Frustrated array of π junctions at offset charge 1/2 on the kagome lattice: moment bootstrap

On the infinite kagome lattice (corner-sharing triangles), each site has a phase θ and an integer charge n = −i∂/∂θ. A site has 4 neighbours. With ν = n − 1/2 and θ_ij = θ_i − θ_j,
H = ½ Σ ν_i² + (1/8) Σ_⟨ij⟩ cos θ_ij.
Bound the ground-state energy per site, e.

Bounds and proved ranges are rounded outwards (lower ends down, upper ends up). Gaps come from the rounded bounds.

A first lower bound is an uncertainty relation. Let C + iS = −(1/8) Σ_j exp i(θ − θ_j) around a site, so that C² + S² ≤ 1/4. For A = ν − i(3/4)S, A†A ≥ 0 reads ν² ≥ ¾C − (9/16)S². A site's energy is at least ½ν² − ½C ≥ (9/32)C² − (1/8)C − 9/128, so e ≥ −97/1152. Using instead ν² ≥ 1/4 and C ≤ 1/2 gives −1/8.

Trial states give the upper bounds 0.0897 from a mean-field product with ⟨n⟩ = 0.50 and |⟨exp iθ⟩| = 0.56; 0.0867 from a product of clusters of 3 sites.

The bootstrap works with the moments of a large periodic lattice's ground state, which stays a ground state when averaged over the space group, complex conjugation, the global phase and (θ, ν) → (−θ, −ν). Let 1 be a neighbour of site 0, with a prime for another such neighbour, and average over the choices. Products are Weyl-ordered. Then
e = ½⟨ν²⟩ + ¼⟨cos(θ₀ − θ₁)⟩.
Minimizing this under constraints that the ground state obeys gives a lower bound. For any operators O, the matrix ⟨O†O′⟩ is positive (positivity), and ⟨[H, O]⟩ = 0 (stationarity). As no O can lower the energy, the matrix G(O, O′) = ½⟨O†[H, O′] + O′†[H, O]⟩ is positive too (stability). For example,
⟨[H, ν₀ exp i(θ₀ − θ₁)]⟩ = 1/16 + (3/16)⟨cos(θ₁ − θ₁′)⟩ − ⟨ν₀ν₁ cos(θ₀ − θ₁)⟩ + ⟨ν₀² cos(θ₀ − θ₁)⟩ − (1/16)⟨cos(2θ₀ − 2θ₁)⟩ − (3/16)⟨cos(2θ₀ − θ₁ − θ₁′)⟩ = 0
G(ν, ν) = −¼⟨cos(θ₀ − θ₁)⟩
G(exp(iθ), exp(iθ)) = 1/2
G(ν exp(iθ), ν exp(iθ)) = 1/8 + (3/2)⟨ν²⟩ − ¼⟨cos(θ₀ − θ₁)⟩
G(exp(iθ), ν exp(iθ)) = 1/4 + ⟨ν²⟩

The first rung is positivity for the operators 1, ν₀, and ν_j and exp ±iθ_0j for the 4 neighbours j of site 0. Later rungs add stationarity and stability, which grow with the moments in use, and these groups of operators (not counting any that the first rung has):
phases (27 operators): exp iθ within three steps
far (28 operators): ν and exp iθ_ij on bonds with an end within one step
two-step (28 operators): exp iθ_ik for two-step paths ijk that contain site 0
doubles (44 operators): exp 2iθ_ij on bonds at site 0, and exp ±i(θ_ji + θ_jk) for paths ijk that contain site 0
kicks (26 operators): exp iθ_i times 1, ν_i, ν_j or exp iθ_ij on the same bonds
currents (16 operators): ν_i exp ±iθ_ij there
integers: ⟨O†N(N − 1)O′⟩ is positive for phase factors O, as N = n₀ or n₀ + n_j is a whole number
Each dual certificate is checked in interval arithmetic. Its residual is controlled by a priori bounds from ⟨ν²⟩ ≤ 0.76, which holds because e is at most the energy of n = 0.

Each row keeps the earlier constraints. Where there was a choice, the first column shows the gap that each candidate would leave, and the best was taken. Gaps to 0.0867 are relative to the best trial state's gain over the state n = 0, which is 1/8 − 0.0867 = 0.0383.
gap if added | added | moments | largest matrix | e ≥ | gap | seconds (other candidates excluded)
– | first rung | 11 | 14 | −0.0338 | 315% | 0.02
phases 315%, far 309%, two-step 295%, doubles 285%, kicks 273%, currents 273%, integers 146%, stationarity 315%, stability 315% | integers | 54 | 14 | 0.0308 | 146% | 0.02
phases 146%, far 141%, two-step 130%, doubles 114%, kicks 88%, currents 101%, stationarity 146%, stability 146% | kicks | 66 | 26 | 0.0530 | 88% | 0.04
phases 77%, far 86%, two-step 86%, doubles 84%, currents 84%, stationarity 81%, stability 78% | phases | 108 | 48 | 0.0571 | 77% | 0.07
far 77%, two-step 77%, doubles 77%, currents 71%, stationarity 73%, stability 75% | currents | 111 | 48 | 0.0594 | 71% | 0.1
far 69%, two-step 68%, doubles 69%, stationarity 69%, stability 67% | stability | 330 | 48 | 0.0612 | 67% | 0.4
far 60%, two-step 62%, doubles 63%, stationarity 64% | far | 418 | 58 | 0.0636 | 60% | 0.6
two-step 59%, doubles 55%, stationarity 59% | doubles | 736 | 102 | 0.0656 | 55% | 1
two-step 54%, stationarity 53% | stationarity | 736 | 102 | 0.0664 | 53% | 2
– | two-step | 834 | 126 | 0.0666 | 52% | 3
The last rung has 79 stationarity equations. Its gap is 264% without integers, 63% without currents, 57% without doubles, 56% without stability, 55% without far, 55% without kicks, 54% without stationarity, 53% without two-step and still 52% without phases.

Some optimal moments of the first and last rungs follow. They are uncertified, and quantities at an optimum use their unrounded values. Extremizing a moment on the last rung, with the energy held below the best trial state's, proves a range for it. A dash marks a first-rung moment that isn't in e.
moment | first rung | last rung | proved range
⟨ν²⟩ | 0.042 | 0.257 | 0.252 to 0.304
⟨cos(θ₀ − θ₁)⟩ | −0.22 | −0.25 | −0.27 to −0.15
⟨ν₀ν₁⟩ | – | −0.06 | −0.13 to 0.15
⟨cos(2θ₀ − 2θ₁)⟩ | – | −0.03 | −0.07 to 0.09
At the last optimum, G(exp(iθ), ν exp(iθ))² ≤ G(exp(iθ), exp(iθ)) G(ν exp(iθ), ν exp(iθ)) reads 0.507² ≤ 0.500 × 0.572. In all, 0.0666 ≤ e ≤ 0.0867.

With integers, kicks, phases, currents and stability added, at other Josephson couplings:
factor | e ≥ | trial state's e | ⟨ν²⟩
1/4 | 0.1102 | 0.1165 | 0.249 to 0.266
1/2 | 0.094 | 0.108 | 0.249 to 0.285
2 | −0.014 | 0.039 | 0.24 to 0.41
4 | −0.19 | −0.07 | 0.24 to 0.54